Barta's bound for the Heisenberg model on a 10-site fragment of the honeycomb lattice

For 10 spins 1/2, H = Σ Sᵢ·Sⱼ over 10 bonds: 1–2, 1–3, 2–4, 3–5, 4–6, 5–6, 5–8, 6–9, 7–8, 9–10. Bound the lowest energy E with total Sᶻ = 0, and the step from E to the lowest energy with Sᶻ = 1.

Bounds are rounded outwards (lower ones down, upper ones up) unless marked “about”. Errors and the step's range come from the printed bounds.

Rotating the sublattice {1,4,5,7,9} by π about z (Marshall) makes every exchange element −1/2, so E ≥ min Hψ/ψ for any ψ > 0 on the 252 configurations with 5 spins down. By Lieb–Mattis the ground state has spin (5 − 5)/2 = 0, so E is its energy. If a counts antiparallel bonds, ψ = 1 has Hψ/ψ = 2.5 − a. As a is at most 10 and averages 10×2×5×5/(10×9) = 50/9, −7.5 ≤ E ≤ −3.055.

Take ψ = tᵃ with t = 1.38. Exchanging an antiparallel bond's spins adds −½t^(the change in a) to the diagonal energy. The worst configuration at each a:
a | configurations | down spins of the worst | Hψ/ψ
10 | 2 | {1,4,5,7,9} | −2.5 − ½(2t⁻¹ + 3t⁻² + 4t⁻³ + t⁻⁴) ≥ −4.912
9 | 4 | {1,4,5,8,9} | −2 − ½(t + 2t⁻¹ + 4t⁻² + 2t⁻³) ≥ −4.846
8 | 16 | {2,3,6,7,9} | −1.5 − ½(2t + 1 + 2t⁻¹ + 3t⁻²) ≥ −4.893
7 | 48 | {1,3,4,7,9} | −1 − ½(t³ + t + 1 + 3t⁻¹ + t⁻²) ≥ −4.854
6 | 64 | {1,4,6,7,9} | −0.5 − ½(t⁴ + 2t + 2 + t⁻²) ≥ −4.956
5 | 48 | {3…7} | −½(t³ + 2t² + t + t⁻¹) ≥ −4.271
4 | 48 | {2,4,5,6,8} | 0.5 − ½(2t³ + t² + t) ≥ −3.771
3 | 20 | {1,2,4,7,8} | 1 − ½(2t³ + t²) ≥ −2.581
2 | 2 | {1,3,5,7,8} | 1.5 − ½(t⁴ + t²) ≥ −1.266
So E ≥ −4.956. Raising t worsens the row a = 6, and lowering it a = 10. Numerically, those values of a hold 10% and 19% of the true state's weight.

For comparison, H is the sum of the stars of 1, 2 and 3 bonds around {1,4,5,7,9}, with the minima −(1 + 2)/4, −(2 + 2)/4 and −(3 + 2)/4, so E ≥ −0.75 − 3×1 − 1.25 = −5.

The eigenvector certifies −4.52486 ≤ E ≤ −4.52485. Barta's and Rayleigh's bounds, each optimized, with parameters counted after symmetry and errors relative to that upper end:
  tᵃ (1 parameter): −4.929 (8.9%) and −4.291 (5.2%)
  a factor per bond (6 parameters): −4.757 (5.1%) and −4.468 (1.3%)
  + pairs at distance 2 (12 parameters): −4.675 (3.3%) and −4.506 (0.42%)
  + all pairs (20 parameters): −4.591 (1.5%) and −4.5218 (0.067%)
Rayleigh's best t is about 1.658, and at its unrounded value Barta's bound is about −7.1.

With 4 spins down, such functions give [−4.143, −4.0226]. So by them alone the singlet–triplet gap lies between −4.143 + 4.5218 = 0.3788 and −4.0226 + 4.591 = 0.5684. That sector's eigenvector certifies [−4.03069, −4.03068], and the two eigenvectors narrow the difference to [0.49416, 0.49418].